Extended Bose–Hubbard model on the sodalite net at fixed chemical potential: moment bootstrap

Each site of the infinite sodalite net (the corners and edges of space-filling truncated octahedra) holds any number of bosons, n = b†b. A site has 4 neighbours.
H = −Σ_⟨ij⟩ (b_i†b_j + h.c.) + 2 Σ_⟨ij⟩ n_i n_j + 15 Σ n_i(n_i − 1) − 23 Σ n_i.
Bound e, the lowest energy per site over all particle numbers.

Bounds and proved ranges are rounded outwards (lower ends down, upper ends up). Gaps come from the rounded bounds.

For a first lower bound, dropping (b_i − b_j)†(b_i − b_j) ≥ 0 and n_i n_j ≥ 0 from every bond leaves 15n(n − 1) − 27n on each site. For n = 0, 1, 2, … this convex function starts 0, −27, −24, 9, so e ≥ −27.

Trial states give the upper bounds −19 from mean-field theory, which has n = 1; −19.144 from a product of clusters of 4 sites. A pair gas starts from n = 1 everywhere, with energy −19. Exciting a bond to the normalized first-order correction to its two sites costs Δ = 28, with matrix element τ = 2. Let ψ be the square root of a distribution that excites disjoint bonds with weight y² each, y = 0.069. As ψ ≥ 0 and no off-diagonal element of H is positive, other hops can be dropped, and a bond that is excited with probability w adds at most w(Δ − 2τ/y). The monomer–dimer recursion gives w ≥ 0.004608. With 2 bonds per site that adds at most −0.276, so e ≤ −19.276.

The bootstrap works with the moments of a large periodic lattice's ground state, which stays a ground state when averaged over the space group, complex conjugation and the global phase. Let 1 be a neighbour of site 0, and average over the choices. Then
e = −23⟨n⟩ + 15⟨b†²b²⟩ − 4⟨b₀†b₁⟩ + 4⟨n₀n₁⟩.
Minimizing this under constraints that the ground state obeys gives a lower bound. For any operators O, the matrix ⟨O†O′⟩ is positive (positivity), and ⟨[H, O]⟩ = 0 (stationarity). As no O can lower the energy, the matrix G(O, O′) = ½⟨O†[H, O′] + O′†[H, O]⟩ is positive too (stability). For example,
G(b, b) = 23⟨n⟩ − 30⟨b†²b²⟩ + 4⟨b₀†b₁⟩ − 8⟨n₀n₁⟩
G(b†, b†) = −23 + 45⟨n⟩ + 30⟨b†²b²⟩ − 4⟨b₀†b₁⟩ + 8⟨n₀n₁⟩
G(n, n) = 4⟨b₀†b₁⟩
G(b², b²) = 16⟨b†²b²⟩ − 60⟨b†³b³⟩ + 8⟨b₀†²b₀b₁⟩ − 16⟨b₀†²b₁†b₀²b₁⟩
G(b†b², b†b²) = −7⟨b†²b²⟩ − 67⟨b†³b³⟩ − 30⟨b†⁴b⁴⟩ + 8⟨b₀†²b₀b₁⟩ − 8⟨b₀†²b₁†b₀²b₁⟩ + 4⟨b₀†³b₀²b₁⟩ − 8⟨b₀†³b₁†b₀³b₁⟩
G(b†², b†²) = −32 + 328⟨n⟩ + 344⟨b†²b²⟩ + 60⟨b†³b³⟩ − 16⟨b₀†b₁⟩ + 64⟨n₀n₁⟩ − 8⟨b₀†²b₀b₁⟩ + 16⟨b₀†²b₁†b₀²b₁⟩
G(b, b†b²) = −7⟨b†²b²⟩ − 30⟨b†³b³⟩ + 4⟨b₀†²b₀b₁⟩ − 8⟨b₀†²b₁†b₀²b₁⟩

The first rung is positivity for the operators 1, b₀², b₀³, and b, b† and n on site 0 and its 4 neighbours. Later rungs add stationarity and stability, which grow with the moments in use, and these groups of operators with their adjoints (not counting any that the first rung has):
hops (8 operators): b_i†b_j, n_j on bonds at site 0
far (20 operators): b within two steps
two-step (32 operators): b_i†b_k for two-step paths that contain site 0
cubics (42 operators): b_i, n_i b_i, n_i b_j, b_i†b_j² on the hops' bonds
pairs (17 operators): b_i², b_i b_j there
quartics (25 operators): b_i†²b_i², b_i†²b_i b_j, n_i n_j there
integers: ⟨O†(n₀ − m)(n₀ − m − 1)O′⟩ is positive, for m = 0…3 and O of degree 2 or less
Each dual certificate is checked in interval arithmetic. Its residual is controlled by a priori bounds ⟨b†ᵏbᵏ⟩ ≤ 1.9, 1.8, 0.79, 0.25, … for k = 1, 2, …, which follow from G(bᵏ, bᵏ) ≥ 0.

Each row keeps the earlier constraints. Where there was a choice, the first column shows the gap that each candidate would leave, and the best was taken. Gaps to −19.276 are relative to the size of the best trial state's retained hopping energy, which is 0.534.
gap if added | added | moments | largest matrix | e ≥ | gap | seconds (other candidates excluded)
– | first rung | 9 | 6 | −23.211 | 737% | 0.03
– | stationarity and stability | 23 | 6 | −23.211 | 737% | 0.04
hops 90%, far 737%, two-step 408%, cubics 126%, pairs 737%, quartics 698%, integers 590% | hops | 69 | 14 | −19.755 | 90% | 0.05
far 90%, two-step 45%, cubics 58%, pairs 85%, quartics 32%, integers 90% | quartics | 159 | 39 | −19.446 | 32% | 0.1
far 32%, two-step 22%, cubics 29%, pairs 32%, integers 31% | two-step | 227 | 71 | −19.393 | 22% | 0.2
far 22%, cubics 19%, pairs 22%, integers 21% | cubics | 477 | 71 | −19.376 | 19% | 1
far 12%, pairs 18%, integers 18% | far | 709 | 71 | −19.338 | 12% | 2
pairs 11%, integers 11% | integers | 719 | 71 | −19.333 | 11% | 2
– | pairs | 719 | 71 | −19.333 | 11% | 2
The last rung has 48 stationarity equations. Its gap is 79% without stability, 20% without cubics, 18% without far, 15% without hops, 15% without quartics, 14% without two-step and still 11% without any one of integers, stationarity or pairs.

Some optimal moments of the first and last rungs follow. They are uncertified, and quantities at an optimum use their unrounded values. Extremizing a moment on the last rung, with the energy held below the best trial state's, proves a range for it. A dash marks a first-rung moment that isn't in e.
moment | first rung | last rung | proved range
⟨n⟩ | 1.105 | 1.001 | 0.989 to 1.010
⟨b†²b²⟩ | 0.116 | 0.033 | 0.017 to 0.050
⟨b₀†b₁⟩ | 1.11 | 0.19 | 0.12 to 0.24
⟨n₀n₁⟩ | 1.222 | 0.995 | 0.968 to 1.012
⟨b†³b³⟩ | – | 0.0002 | −0.0001 to 0.0015
At the last optimum, G(b, b†b²)² ≤ G(b, b) G(b†b², b†b²) reads 0.0171² ≤ 14.9 × 0.388. The bounds leave open whether the density is exactly 1. In all, −19.333 ≤ e ≤ −19.276. Fitted to the last rung's moments, the operator A ≈ b₀ + 19.1n₀b₀ − 1.57 Σ_j b_j + 0.13n₀ Σ_j b_j − 0.92 Σ_j n_j b_j has ⟨A†A⟩ = 0.097 before rounding, against 1.0 for its first term alone, so its square is a nearly tight constraint.

With stationarity, stability, hops, quartics and two-step added, at other chemical potentials:
coefficient of Σ n | e ≥ | trial state's e | ⟨n⟩
−8 | −5.37 | −4.81 | 0.50 to 0.94
−31/2 | −12.03 | −11.77 | 0.87 to 1.02
−61/2 | −27.14 | −26.77 | 0.98 to 1.30
−38 | −36.71 | −35.93 | 1.17 to 1.64